LiHe₄¹⁰⁺ as a trigonal bipyramid: a lower bound from the local energy, built term by term

An electron moves around these fixed nuclei, with positions (x, y, z) in bohr:
  1: charge 3 at (0.235, 0, 0)
  2: charge 2 at (−0.284, 0.3, 0)
  3: charge 2 at (−0.284, −0.3, 0)
  4: charge 2 at (−0.111, 0, 0.492)
  5: charge 2 at (−0.111, 0, −0.492)
E is the ground-state energy. In atomic units, without the constant repulsion between the nuclei, H = −∇²/2 + V, where V is the sum over the nuclei of −(charge)/(distance from the nucleus). Write Δ for ∇².
A variational calculation with many Gaussians gives E ≈ −19.16 (computed). The task is to prove a lower bound without a basis set.

Terms that are alike share a coefficient, and are written as sums:
  Σ is over all the nuclei
  Σ_A is over nucleus 1
  Σ_B is over nuclei 2 and 3
  Σ_C is over nuclei 4 and 5
  Σ_K is over the pairs (1, 2) and (1, 3), 0.60 apart
  Σ_L is over the pairs (1, 4) and (1, 5), 0.60 apart
  Σ_M is over the pair (2, 3), 0.60 apart
  Σ_N is over the pairs (2, 4), (2, 5), (3, 4) and (3, 5), 0.60 apart
  Σ_T is over the triple (1, 2, 3)
  Σ_U is over the triples (1, 2, 4), (1, 2, 5), (1, 3, 4) and (1, 3, 5)
Inside a sum, a, b and d are the electron's distances from the first, second and third nucleus. So |∇a| = 1 and Δa = 2/a, and c = ∇a·∇b is the cosine of the angle between the directions to the two nuclei. Also r² = x² + y² + z².

The local energy of φ = exp(−S) is
  W = Hφ/φ = V + ΔS/2 − |∇S|²/2.
For any state ψ, integration by parts gives ⟨ψ|H − W|ψ⟩ = ∫|∇ψ − ψ∇φ/φ|²/2 ≥ 0, so E ≥ inf W (Barta's inequality). Here S must be finite inside the region. It may have cusps, but no kink across a surface, which would add a delta function to W. W is concave in the coefficients of S, so optimizing them is a convex problem with one constraint for each configuration, and only a few constraints are active. Adding a multiple of f to S changes W at the rate Δf/2 − ∇S·∇f. It can raise the best bound by at most its coefficient times the sum of these rates, weighted by the active constraints' Lagrange multipliers. Limits are for ε → 0⁺. Where W diverges, the constraint is that its leading coefficient is not negative, and the rates are those of that coefficient. The rates use the printed coefficients. Multipliers and optimized values are only computed. The multipliers add up to 1, apart from those where W diverges, and negligible ones are left out. “Proved” means that W ≥ the bound was verified for all configurations by interval arithmetic on boxes, with 1/r as a coordinate far away, and with each pole bounded through its coefficient. Proved bounds are rounded down, and the gaps and their percentages come from the bounds and E as printed.

Start with S = α Σ_A(a) + β Σ_B(a) + γ Σ_C(a), a product of orbitals on all the nuclei. W's poles at the nuclei must not be negative, so α ≥ 3, β ≥ 2 and γ ≥ 2. But far away all the ∇a are parallel, so |∇S|² tends to at least 121, and the best bound is only −121/2. S needs each cusp only near its own nucleus.

Each new term comes from a scan of simple ones, with additive constants sized from the variational calculation. Every candidate in turn is added, with all the coefficients roughly optimized, and one is picked by how close its bound comes to the computed E, with a penalty for a long formula. The other candidates shown are sampled afterwards, favouring those that gain, but leaving out any that beat it or nearly tie. Pairs of the candidates shown are tried too, though some may be skipped. A pair is kept only if it looks clearly better than those tried that include the term picked and have no tiny coefficient. The search also tries dropping a term that it added earlier, or changing any additive constant in it. These tries are reported only when they are adopted.

Round 1. About 350 candidates are tried for a term δf, including these:
  f = ln(2 Σ_A(exp(−2.5a)) + Σ_B(exp(−2.5a)) + Σ_C(exp(−2.5a))).
  f = Σ_K(a/(a + b)), Δf = Σ_K(2/(a(a + b)) − 2(2 + c)/(a + b)² − 2a/(b(a + b)²) + 4a(1 + c)/(a + b)³).
  f = Σ_T(ln(a² + b² + d²)).
  f = ln(Σ(exp(−6a))), for which, with m for the sum, ∇m = Σ((−6 exp(−6a))∇a), Δm = Σ((36 − 12/a) exp(−6a)) and Δf = Δm/m − |∇m|²/m².
  f = ln(Σ(exp(−1.5a))), for which, with m for the sum, ∇m = Σ((−1.5 exp(−1.5a))∇a), Δm = Σ((2.25 − 3/a) exp(−1.5a)) and Δf = Δm/m − |∇m|²/m².
With all the coefficients optimized again:
  f | best δ | bound
  ln(2 Σ_A(exp(−2.5a)) + Σ_B(exp(−2.5a)) + Σ_C(exp(−2.5a))) | −1.6 | −19.7
  Σ_K(a/(a + b)) | no gain (meaning under about 1% of what is left to gain)
  Σ_T(ln(a² + b² + d²)) | no gain
  ln(Σ(exp(−6a))) | −0.30 | −20.8
  ln(Σ(exp(−1.5a))) | −4.7 | −20.3
Keep ln(2 Σ_A(exp(−2.5a)) + Σ_B(exp(−2.5a)) + Σ_C(exp(−2.5a))), so that S = α Σ_A(a) + β Σ_B(a) + γ Σ_C(a) + δ ln(2 Σ_A(exp(−2.5a)) + Σ_B(exp(−2.5a)) + Σ_C(exp(−2.5a))).
With δ = −1.6, γ = 0.04, β = 0.32 and α = 0.5, E ≥ −19.71 is proved, which leaves a gap of 0.55 to the computed E.
At the optimum, the active constraints are:
  (1) (−0.234, 0.002, 0.184), 0.33 from nucleus 4: multiplier 0.59
  (2) (0.42, 0, 0), 0.19 from nucleus 1: multiplier 0.41

Round 2. About 320 candidates are tried for a term ηf, including these:
  f = x²/(0.5 + r²)², Δf = 2/(0.5 + r²)² − 28x²/(0.5 + r²)³ + 24r²x²/(0.5 + r²)⁴.
  f = Σ_N(1/(0.5 + ab)), Δf = Σ_N(−2a/(b(0.5 + ab)²) − 2b/(a(0.5 + ab)²) − 2c/(0.5 + ab)² + 2a²/(0.5 + ab)³ + 2b²/(0.5 + ab)³ + 4abc/(0.5 + ab)³).
  f = ln(Σ(1/(1 + a)²)), for which, with m for the sum, ∇m = Σ((−2/(1 + a)³)∇a), Δm = Σ(6/(1 + a)⁴ − 4/(a(1 + a)³)) and Δf = Δm/m − |∇m|²/m².
  f = Σ_N(ln(a² + b²)), Δf = Σ_N(12/(a² + b²) − 4a²/(a² + b²)² − 4b²/(a² + b²)² − 8abc/(a² + b²)²).
  f = Σ_M(ln(a + b)), Δf = Σ_M(2/(a(a + b)) + 2/(b(a + b)) − 2(1 + c)/(a + b)²).
  f = x²/(0.1 + r²)², Δf = 2/(0.1 + r²)² − 28x²/(0.1 + r²)³ + 24r²x²/(0.1 + r²)⁴.
The rates are left out, because not all their weighted sums are reliable.
With all the coefficients optimized again:
  f | best η | bound
  x²/(0.5 + r²)² | −0.031 | −19.61
  Σ_N(1/(0.5 + ab)) | 0.034 | −19.65
  ln(Σ(1/(1 + a)²)) | 0.72 | −19.50
  Σ_N(ln(a² + b²)) | 0.0098 | −19.62
  Σ_M(ln(a + b)) | 0.051 | −19.66
  x²/(0.1 + r²)² | −0.0020 | −19.64
Keep ln(Σ(1/(1 + a)²)), so that S = α Σ_A(a) + β Σ_B(a) + γ Σ_C(a) + δ ln(2 Σ_A(exp(−2.5a)) + Σ_B(exp(−2.5a)) + Σ_C(exp(−2.5a))) + η ln(Σ(1/(1 + a)²)).
With η = 0.7, δ = −1.89, γ = 0.19, β = 0.355 and α = 0.4, E ≥ −19.51 is proved, which leaves a gap of 0.35.

Round 3. About 300 candidates are tried for a term ζf, including these:
  f = ln(Σ(1/(0.5 + a²))), for which, with m for the sum, ∇m = Σ((−2a/(0.5 + a²)²)∇a), Δm = Σ(8a²/(0.5 + a²)³ − 6/(0.5 + a²)²) and Δf = Δm/m − |∇m|²/m².
  f = Σ_N((a − b)³), Δf = Σ_N(−6a²/b + 30a + 6b²/a − 30b − 12ac + 12bc).
  f = ln(0.5 + r²), Δf = 6/(0.5 + r²) − 4r²/(0.5 + r²)².
  f = Σ_L(ln(0.1 + (a − b)²)), Δf = Σ_L(4(a − b)/(a(0.1 + (a − b)²)) − 4(a − b)/(b(0.1 + (a − b)²)) + 4(1 − c)/(0.1 + (a − b)²) + 8(a − b)²(c − 1)/(0.1 + (a − b)²)²).
  f = x/(0.05 + r²)², Δf = 24r²x/(0.05 + r²)⁴ − 20x/(0.05 + r²)³.
  f = Σ_U(1/(a + b + d)).
With all the coefficients optimized again:
  f | best ζ | bound
  ln(Σ(1/(0.5 + a²))) | −0.084 | −19.48
  Σ_N((a − b)³) | −0.0070 | −19.49
  ln(0.5 + r²) | 0.19 | −19.43
  Σ_L(ln(0.1 + (a − b)²)) | 0.0033 | −19.49
  x/(0.05 + r²)² | 0.00017 | −19.46
  Σ_U(1/(a + b + d)) | no gain
Keep ln(0.5 + r²), so that S = α Σ_A(a) + β Σ_B(a) + γ Σ_C(a) + δ ln(2 Σ_A(exp(−2.5a)) + Σ_B(exp(−2.5a)) + Σ_C(exp(−2.5a))) + η ln(Σ(1/(1 + a)²)) + ζ ln(0.5 + r²).
With ζ = 0.2, η = 0.8, δ = −1.99, γ = 0.141, β = 0.29 and α = 0.19, E ≥ −19.44 is proved, which leaves a gap of 0.28.
At the optimum, the active constraints are:
  (1) (0.02, 0.38, 0.2), 0.37 from nucleus 2: multiplier 0.68
  (2) (−0.21, 0, 0.14), 0.34 from nuclei 2 and 3: multiplier 0.24
  (3) (0.29, 0, 0), 0.055 from nucleus 1: multiplier 0.05
  (4) (−0.32, 0.4, 0), 0.11 from nucleus 2: multiplier 0.03
  (5) (ε − 0.111, 0, 0.492), on nucleus 4: εW → γ − 1.27δ − 0.825η − 2 (to three digits), multiplier 0.42

Round 4. About 300 candidates are tried for a term κf, including these:
  f = Σ_K((a − b)²/(a + b)²), Δf = Σ_K(4(a − b)/(a(a + b)²) − 4(a − b)/(b(a + b)²) + 4(1 − c)/(a + b)² − 4(a − b)²/(a(a + b)³) − 4(a − b)²/(b(a + b)³) + 12(1 + c)(a − b)²/(a + b)⁴).
  f = Σ_B(√(0.5 + a²)), Δf = Σ_B(3/√(0.5 + a²) − a²/((0.5 + a²)√(0.5 + a²))).
  f = Σ_N(ab/(a + b)), Δf = Σ_N(2a/(b(a + b)) + 2b/(a(a + b)) + 2c/(a + b) − 2a(2 + c)/(a + b)² − 2b(2 + c)/(a + b)² + 4ab(1 + c)/(a + b)³).
  f = Σ_L(1/(0.05 + ab)), Δf = Σ_L(−2a/(b(0.05 + ab)²) − 2b/(a(0.05 + ab)²) − 2c/(0.05 + ab)² + 2a²/(0.05 + ab)³ + 2b²/(0.05 + ab)³ + 4abc/(0.05 + ab)³).
  f = Σ_K(b/(1 + a)), Δf = Σ_K(2/(b(1 + a)) − 2b/(a(1 + a)²) − 2c/(1 + a)² + 2b/(1 + a)³).
With all the coefficients optimized again:
  f | rates at (1), (2), (3), (4), (5) | weighted sum | best κ | bound
  Σ_K((a − b)²/(a + b)²) | 3.0, 4.9, −88, −6.5, 0 | −1.4 | no gain
  Σ_B(√(0.5 + a²)) | −0.79, 3.5, −2.9, −0.29, 0 | 0.15 | 0.084 | −19.417
  Σ_N(ab/(a + b)) | −2.13, 2.72, −4.59, 3.14, 2.00 | −0.091 | no gain
  Σ_L(1/(0.05 + ab)) | 48, 10, −1100, 40, −240 | −120 | −0.00024 | −19.416
  Σ_K(b/(1 + a)) | −0.72, 4.0, −21, 1.7, 0 | −0.53 | −0.38 | −19.346
Keep Σ_K(b/(1 + a)), so that S = α Σ_A(a) + β Σ_B(a) + γ Σ_C(a) + δ ln(2 Σ_A(exp(−2.5a)) + Σ_B(exp(−2.5a)) + Σ_C(exp(−2.5a))) + η ln(Σ(1/(1 + a)²)) + ζ ln(0.5 + r²) + κ Σ_K(b/(1 + a)).
With κ = −0.4, ζ = 0.7, η = 0.3, δ = −1.81, γ = −0.03, β = 0.377 and α = −0.37, E ≥ −19.354 is proved, which leaves a gap of 0.19.

Round 5. About 290 candidates are tried for a term νf, including these:
  f = Σ_A(1/(0.5 + a²)), Δf = Σ_A(8a²/(0.5 + a²)³ − 6/(0.5 + a²)²).
  f = Σ_B(a²/(1 + a)), Δf = Σ_B(6/(1 + a) − 6a/(1 + a)² + 2a²/(1 + a)³).
  f = 1/(0.1 + r²), Δf = 8r²/(0.1 + r²)³ − 6/(0.1 + r²)².
  f = 1/(0.05 + r²), Δf = 8r²/(0.05 + r²)³ − 6/(0.05 + r²)².
With all the coefficients optimized again:
  f | best ν | bound
  Σ_A(1/(0.5 + a²)) | 0.077 | −19.275
  Σ_B(a²/(1 + a)) | 0.13 | −19.328
  1/(0.1 + r²) | −0.00033 | −19.343
  1/(0.05 + r²) | −0.00011 | −19.343
Keep Σ_A(1/(0.5 + a²)), so that S = α Σ_A(a) + β Σ_B(a) + γ Σ_C(a) + δ ln(2 Σ_A(exp(−2.5a)) + Σ_B(exp(−2.5a)) + Σ_C(exp(−2.5a))) + η ln(Σ(1/(1 + a)²)) + ζ ln(0.5 + r²) + κ Σ_K(b/(1 + a)) + ν Σ_A(1/(0.5 + a²)).
With ν = 0.077, κ = −0.33, ζ = 0.8, η = 0.45, δ = −1.904, γ = −0.039, β = 0.307 and α = −0.335, E ≥ −19.278 is proved, which leaves a gap of 0.12.

So far, S = −0.335 Σ_A(a) + 0.307 Σ_B(a) − 0.039 Σ_C(a) − 1.904 ln(2 Σ_A(exp(−2.5a)) + Σ_B(exp(−2.5a)) + Σ_C(exp(−2.5a))) + 0.45 ln(Σ(1/(1 + a)²)) + 0.8 ln(0.5 + r²) − 0.33 Σ_K(b/(1 + a)) + 0.077 Σ_A(1/(0.5 + a²))
gives E ≥ −19.278. The gap is 0.62% of the binding energy, −E.

The search went further. Those steps are left out, as each gained little or was not proved, but they did lead to a better bound. The best one proved is E ≥ −19.264, which leaves a gap of 0.10, and comes from
  S = −0.226 Σ_A(a) + 0.303 Σ_B(a) + 0.02 Σ_C(a) − 1.96 ln(2 Σ_A(exp(−2.5a)) + Σ_B(exp(−2.5a)) + Σ_C(exp(−2.5a))) + 0.86 ln(Σ(1/(1 + a)²)) + 0.74 ln(0.5 + r²) − 0.24 Σ_K(b/(1 + a)) + 0.07 Σ_A(1/(0.5 + a²)) + 0.9/Σ(1/(0.2 + a)).